The mixture A₅B₄C in a one-dimensional trap, with contact forces

Five bosons A of mass 1, four bosons B of mass 1 and one particle C of mass 6 move in ℝ, each with p²/2m + ½mx² (ħ = ω = 1). A pair at distance r has V = 0.1δ(r) for AA, V = 0.1δ(r) for AB, V = −0.2δ(r) for AC, V = 0 for BB and V = 0.2δ(r) for BC. E is the ground-state energy.

Bounds, including those on the pairs' levels, are rounded outwards (lower ones down, upper ones up). The gap and percentages come from the printed numbers.

The total mass is 5 + 4 + 6 = 15. Post's identity makes H − 1/2 a sum of pair terms ½wp² + ½kr² + V, with k = mm′/15 and w = (m + m′)²/(15mm′). For gδ(r) the lowest level is η√(wk), where 2Γ(¾ − η/2)/Γ(¼ − η/2) = −γ and γ = g/(w³k)^¼.
pair | number | k | w | √(wk) | γ | η | level ≥
AA | 10 | 1/15 | 4/15 | 0.1333 | 0.5303 | 0.7450 | 0.0993
AB | 20 | 1/15 | 4/15 | 0.1333 | 0.5303 | 0.7450 | 0.0993
AC | 5 | 2/5 | 49/90 | 0.4667 | −0.3968 | 0.2378 | 0.1109
BB | 6 | 1/15 | 4/15 | 0.1333 | 0 | 0.5000 | 0.0666
BC | 4 | 2/5 | 49/90 | 0.4667 | 0.3968 | 0.6925 | 0.3231
So E ≥ 0.5 + 10 × 0.0993 + 20 × 0.0993 + 5 × 0.1109 + 6 × 0.0666 + 4 × 0.3231 = 5.7255.

The internal kinetic energy of A₅ and B₄ can be reshared, since any normalized mix of pᵢ − P/N, pⱼ − P′/N′ and two species' relative momentum is conjugate to r, with P and P′ their total momenta. A share s from N bosons of total mass M gives like pairs w = 4s/M, and n unlike pairs √w = Σ√(s(N − 1)²/Mn) + √((M + M′)²/15MM′n). A gives 0.24 (was 1/3) to AA, 0.19 (was 4/15) to AB and 0.57 (was 2/5) to AC; B gives 0.32 (was 1/3) to AB, 0.31 (was 4/15) to BB and 0.37 (was 2/5) to BC (30 ms to optimize).
pair | w, rounded down | √(wk) | γ | η | level ≥
AA | 0.24 × 4/5 ≥ 0.19200 | 0.11314 | 0.6785 | 0.79730 | 0.0902
AB | [√(0.19 × 4/25) + √(0.32 × 9/80) + √(27/2000)]² ≥ 0.23067 | 0.1240 | 0.5913 | 0.7672 | 0.0951
AC | [√(0.57 × 16/25) + √(121/2250)]² ≥ 0.69870 | 0.5287 | −0.3291 | 0.2884 | 0.1524
BB | 0.31 × 1 ≥ 0.31000 | 0.14376 | 0 | 0.50000 | 0.0718
BC | [√(0.37 × 9/16) + √(5/72)]² ≥ 0.51801 | 0.4552 | 0.4119 | 0.6987 | 0.3180
Now E ≥ 0.5 + 10 × 0.0902 + 20 × 0.0951 + 5 × 0.1524 + 6 × 0.0718 + 4 × 0.3180 = 5.7688.

From above take exp(−½Σar²), with a = 0.05 for AA, 0.049 for AB, 0.49 for AC, 0.068 for BB and 0.32 for BC. A pair has ⟨r²⟩ = (1/2)R and ⟨δ⟩ = 1/√(πR), where R is its resistance in a network of conductances a. Modes within A have stiffness 5 × 0.05 + 4 × 0.049 + 1 × 0.49 = 0.936 and within B have stiffness 5 × 0.049 + 4 × 0.068 + 1 × 0.32 = 0.837. Energies are rounded up.
pair | R | (1/4)a(1/m + 1/m′) | (1/4)kR | ⟨V⟩ | all such pairs
AA | 2/0.936 ≈ 2.137 | 0.02500 | 0.03562 | 0.03860 | 0.99220
AB | (4/5)/0.936 + (3/4)/0.837 + 1/1.821 ≈ 2.300 | 0.02450 | 0.03834 | 0.03721 | 2.00100
AC | (4/5)/0.936 + 1/3.005 ≈ 1.1875 | 0.14292 | 0.11875 | −0.10354 | 0.79065
BB | 2/0.837 ≈ 2.3895 | 0.03400 | 0.03983 | 0 | 0.44298
BC | (3/4)/0.837 + 1/1.980 ≈ 1.40111 | 0.09334 | 0.14012 | 0.09533 | 1.31516
With the centre of mass, E ≤ 6.0420.

So 5.7688 ≤ E ≤ 6.0420. The gap 0.2732 is 13% of the trial state's Σ|⟨V⟩| = 2.03, and resharing closed 14% of Post's. Gaussians of the unrounded widths overshoot the reshared levels by totals of 0.0648 for AA, 0.1105 for AB, 0.0495 for AC, 0.0028 for BB and 0.0395 for BC, leaving 0.0061 for the trial state's extra kinetic energy and rounding. Repulsion wins, as E is above the free 5.

Changing only AB gives:
V for AB | A's share to AB | Post | reshared | upper
−0.1δ(r) | 0.35 | 4.085 | 4.183 | 4.476
0.05δ(r) | 0.19 | 5.431 | 5.474 | 5.666
0.2δ(r) | 0.22 | 6.161 | 6.196 | 6.767